Choosing moments to bound the energy of a seven-site piece of the triangular lattice in the Hubbard model

The sites, with one orbital each, lie on a triangular grid:

 1   2       3
   4   5   6
         7

The nine nearest-neighbour bonds are 1–2, 4–5–6–7, 1–4, 2–4, 2–5, 3–6 and 5–7. The Hamiltonian is H = −t Σ hᵢⱼ + U Σ nᵢ↑nᵢ↓, where hᵢⱼ = Σσ (c†ᵢσ cⱼσ + h.c.) hops along a bond. Here t = −1 and U = 12, so energies are in units of |t|.

E₀ is the lowest energy of this finite lattice model with seven electrons. Which of 12 families of constraints raise a lower bound on it most?

Bounds are rounded outwards (lower ones down, upper ones up), and in the table of candidates, shares between 1.5% and 2% are rounded down. Unless stated otherwise, gaps and percentages come from the printed numbers.

The one-electron levels are −1.889, −1.388, −1, −0.564, 0.279, 1.686 and 2.876, so seven free electrons leave an open shell, with one in the orbital at −0.564, at a total of −9.12. With the interaction, the best determinant found gives E₀ ≤ −1.1626, and a Lanczos vector of spin 1/2 over 1225 determinants gives E₀ ≤ −1.6332. Their difference, 0.4706, serves as the correlation energy.

A ground state chosen with total Sᶻ = ½ makes the matrix ⟨A†B⟩ positive semidefinite for A, B in any list of operators, and has ⟨A†(Σnᵢ − 7)⟩ = ⟨A†(Sᶻ − ½)⟩ = 0, so the least ⟨H⟩ under these conditions is a lower bound. The first list has 1, cᵢσ, nᵢ, nᵢ↑nᵢ↓, cᵢ↑cᵢ↓, the spins Sᵢ and their adjoints. Averaging over the symmetry (2↔4) leaves 223 unknown moments, and the bound is −8.6158. No state has the optimal moments found. They make site 6 empty, single and double with probabilities p₀ = 0.000, p₁ = 1.000 and p₂ = 0.000, for which Cauchy–Schwarz limits √(⟨h₃₆⟩² + ⟨h₅₆⟩² + ⟨h₆₇⟩²) to √(8p₁)(√p₀ + √p₂) = 0.00, yet they have √(1.650² + 0.477² + 0.912²) = 1.94.

At site 2 the equations of motion are
  [c₂↑, H] = c₁↑ + c₄↑ + c₅↑ + 12n₂↓c₂↑,
  [n₂↓c₂↑, H] = 12n₂↓c₂↑ + (n₂↓c₁↑ − S⁻₂c₁↓ + c†₁↓c₂↑c₂↓) + (n₂↓c₄↑ − S⁻₂c₄↓ + c†₄↓c₂↑c₂↓) + (n₂↓c₅↑ − S⁻₂c₅↓ + c†₅↓c₂↑c₂↓).
They suggest some of these 12 candidates, each taken together with adjoints, spin-rotated images and i ↔ j:
- Hubbard operators: nᵢ↓cᵢ↑ on the 7 sites
- hops: Σσ c†ᵢσ cⱼσ on the 9 bonds
- triplet pairs: cᵢ↑cⱼ↑ on the 9 bonds
- spin-dressed electrons: Sᶻᵢcⱼ↑ + S⁻ᵢcⱼ↓ on the 9 bonds
- charge-dressed electrons: nᵢcⱼ↑ on the 9 bonds
- pair-dressed holes: c†ⱼ↓cᵢ↑cᵢ↓ on the 9 bonds
- spin-3/2 operators: S⁺ᵢcⱼ↓ on the 9 bonds
- exchange operators: Sᵢ·Sⱼ on the 9 bonds
- distant spin dressings: Sᶻᵢcₖ↑ + S⁻ᵢcₖ↓ on the 7 pairs i, k two bonds apart
- distant pairs: cᵢσ cₖσ′ on the 7 pairs i, k two bonds apart
- two-site density matrices: ρ ⪰ 0 on the 9 bonds
- three-site density matrices: ρ ⪰ 0 on the 11 connected triples

Each round tries every candidate left. The table gives the share of the remaining gap that it closes, and the best is kept. A row ends when its family is kept. We stop after six rounds. Figures for sets whose bounds aren't printed use unrounded values.

candidate | round 1 | round 2 | round 3 | round 4 | round 5 | round 6
Hubbard operators | 87% | 35% | 21% | 55%
hops | 78% | 57%
triplet pairs | 1.8% | 0% | 0% | 0% | 0% | 0%
spin-dressed electrons | <0.1% | 12% | 35%
charge-dressed electrons | 82% | 12% | 0.1% | 7% | 8% | 11%
pair-dressed holes | 64% | 0% | <0.1% | 10% | 12% | 15%
spin-3/2 operators | <0.1% | 5% | 12% | 13% | 34%
exchange operators | 0% | 8% | 28% | 5% | 3% | 1%
distant spin dressings | <0.1% | 1% | 1% | 9% | 26% | 19%
distant pairs | 7% | 0% | 1.6% | 0.3% | 0% | 0%
two-site density matrices | 71% | 0% | 0% | 0% | 0% | 0%
three-site density matrices | 93%

round | added | moments | largest block | seconds for the kept set | E₀ ≥ | gap/correlation energy
1 | three-site density matrices | 1475 | 17 | 3.5 | −2.1100 | 101%
2 | hops | 1537 | 30 | 3.5 | −1.8376 | 43%
3 | spin-dressed electrons | 1667 | 30 | 4.9 | −1.7661 | 28%
4 | Hubbard operators | 1741 | 30 | 3.2 | −1.6934 | 13%
5 | spin-3/2 operators | 2153 | 38 | 7.5 | −1.6729 | 8.4%
6 | distant spin dressings | 2667 | 48 | 14 | −1.6655 | 6.9%

The spin-dressed electrons work together with the three-site density matrices: they raise the bound by under 0.001 in round 1, but by 0.056 in round 2. Once the three-site density matrices are in, the gain from Hubbard operators falls from 6.090 to 0.168. Leaving one family out of the final set multiplies its gap by 1.49 (three-site density matrices), 1.02 (hops), 4.2 (spin-dressed electrons), 3.5 (Hubbard operators), 1.38 (spin-3/2 operators) and 1.23 (distant spin dressings).

Here are some uncertified moments of the optima found, beside the symmetry-averaged trial state's.

moment | round 1 | round 2 | round 6 | trial state
⟨n₁⟩ | 1.002 | 1.004 | 1.005 | 1.005
⟨n₂⟩ | 0.998 | 0.996 | 0.995 | 0.994
⟨n₃⟩ | 0.998 | 0.999 | 1.000 | 1.000
⟨n₅⟩ | 1.000 | 1.006 | 1.004 | 1.004
⟨n₆⟩ | 1.002 | 1.000 | 0.999 | 1.000
⟨n₁↑n₁↓⟩ | 0.027 | 0.024 | 0.020 | 0.020
⟨n₂↑n₂↓⟩ | 0.025 | 0.020 | 0.016 | 0.015
⟨n₃↑n₃↓⟩ | 0.014 | 0.013 | 0.012 | 0.011
⟨n₅↑n₅↓⟩ | 0.026 | 0.033 | 0.030 | 0.028
⟨n₆↑n₆↓⟩ | 0.027 | 0.028 | 0.022 | 0.022
⟨h₁₂⟩ | −0.520 | −0.483 | −0.436 | −0.447
⟨h₂₄⟩ | −0.230 | −0.092 | −0.063 | −0.011
⟨h₂₅⟩ | −0.501 | −0.493 | −0.410 | −0.415
⟨h₃₆⟩ | −0.627 | −0.591 | −0.549 | −0.554
⟨h₅₆⟩ | −0.416 | −0.349 | −0.228 | −0.193
⟨S₁·S₂⟩ | −0.386 | −0.410 | −0.432 | −0.474
⟨S₂·S₄⟩ | 0.079 | 0.135 | 0.162 | 0.233
⟨S₂·S₅⟩ | −0.386 | −0.411 | −0.383 | −0.417
⟨S₃·S₆⟩ | −0.626 | −0.626 | −0.580 | −0.597

The mean occupations per one-electron orbital, each rounded on its own, are:

level | round 1 | round 2 | round 6 | trial state
−1.889 | 1.464 | 1.471 | 1.409 | 1.406
−1.388 | 1.367 | 1.337 | 1.323 | 1.328
−1.000 | 1.113 | 1.042 | 1.027 | 1.000
−0.564 | 1.154 | 1.137 | 1.142 | 1.125
0.279 | 0.926 | 0.914 | 0.890 | 0.903
1.686 | 0.604 | 0.653 | 0.673 | 0.695
2.876 | 0.372 | 0.446 | 0.536 | 0.543

With the multipliers checked in interval arithmetic, the families kept give −1.6655 ≤ E₀ ≤ −1.6332. For other values of U, here is the bracket with the first list and Hubbard operators, and the share of it that one more family closes.

U | −8 | −2 | 1 | 2 | 4 | 8 | 16
E₀ ≤ | −28.486 | −13.119 | −7.442 | −6.008 | −4.004 | −2.349 | −1.245
E₀ ≥ | −29.626 | −13.418 | −7.559 | −6.513 | −5.106 | −3.439 | −1.980
hops | 0% | 0% | 1% | 3% | 1% | 0.3% | <0.1%
triplet pairs | 0% | 0% | 0% | 0% | 0% | 0% | 0%
spin-dressed electrons | 21% | 35% | 70% | 72% | 68% | 79% | 86%
charge-dressed electrons | 38% | 50% | 46% | 32% | 21% | 18% | 14%
pair-dressed holes | 37% | 39% | 27% | 22% | 12% | 9% | 6%
spin-3/2 operators | 5% | 4% | 6% | 2% | 1% | 1% | 1%
exchange operators | 0% | 0% | 0% | 0% | 0% | 0% | 0%
distant spin dressings | 8% | 18% | 31% | 18% | 9% | 7% | 5%
distant pairs | 0% | 0% | 0% | 0% | 0% | 0% | 0%
two-site density matrices | 31% | 24% | 14% | 20% | 18% | 20% | 22%
three-site density matrices | 74% | 66% | 61% | 62% | 56% | 63% | 66%